Contact wells on a line

A particle on the line has H = −d²/dx² − Σgᵢδ(x − xᵢ) (ħ²/2m = 1), with g = (3/2, 3, 3/2, −3/2, 1/2) at the points 0, 1, 2, 3, 4. Enclose the lowest energy E₀.

Bounds are rounded outwards (lower ones down, upper ones up). Gaps and percentages come from the rounded numbers as printed.

At fixed values v on the wells, the least ∫(ψ′² + κ²ψ²) is κv·Mv. A stretch of length L adds coth κL to M's diagonal at both ends and −1/sinh κL between them, and a half-line adds 1. So E₀ ≥ −κ² exactly when κM − diag g ≥ 0, and as no off-diagonal entry is positive it is enough that κ(Mv)ᵢ ≥ gᵢvᵢ for one positive v. Rational e^κ makes M rational.

κ = ln 8 gives (coth, 1/sinh) = (65/63, 16/63) for L = 1. With v = (1, 1, 1, 1, 1),
  (16/9) ln 8 ≥ 3/2, as (Mv)₁ = 128/63 − 16/63 = 16/9
  (14/9) ln 8 ≥ 3, as (Mv)₂ = −16/63 + 130/63 − 16/63 = 14/9
  (14/9) ln 8 ≥ 3/2, as (Mv)₃ = −16/63 + 130/63 − 16/63 = 14/9
  (14/9) ln 8 ≥ −3/2, as (Mv)₄ = −16/63 + 130/63 − 16/63 = 14/9
  (16/9) ln 8 ≥ 1/2, as (Mv)₅ = −16/63 + 128/63 = 16/9
so E₀ ≥ −ln²8 > −4.33.

κ = ln(11/2) gives (coth, 1/sinh) = (125/117, 44/117) for L = 1. With v = (1, 2, 1, 1, 1),
  (154/117) ln(11/2) ≥ 3/2, as (Mv)₁ = 242/117 − 88/117 = 154/117
  (412/117) ln(11/2) ≥ 6, as (Mv)₂ = −44/117 + 500/117 − 44/117 = 412/117
  (118/117) ln(11/2) ≥ 3/2, as (Mv)₃ = −88/117 + 250/117 − 44/117 = 118/117
  (18/13) ln(11/2) ≥ −3/2, as (Mv)₄ = −44/117 + 250/117 − 44/117 = 18/13
  (22/13) ln(11/2) ≥ 1/2, as (Mv)₅ = −44/117 + 242/117 = 22/13
so E₀ ≥ −ln²(11/2) > −2.91.

κ = ln(9/2) gives (coth, 1/sinh) = (85/77, 36/77) for L = 1. Then v = (1, 2, 1, 0, 0) has Mv = (90/77, 268/77, 14/11, −36/77, 0), and κv·Mv = (90/77 + 536/77 + 14/11) ln(9/2) < 3/2 + 12 + 3/2 = Σgv². So E₀ ≤ −ln²(9/2) < −2.26.

So −2.91 ≤ E₀ ≤ −2.26, a gap of 25% of |E₀|. Numerically (uncertified) E₀ ≈ −2.581. On the same scale the lower bounds −4.33 and −2.91 miss it by 68% and 13%, and the upper by 12%.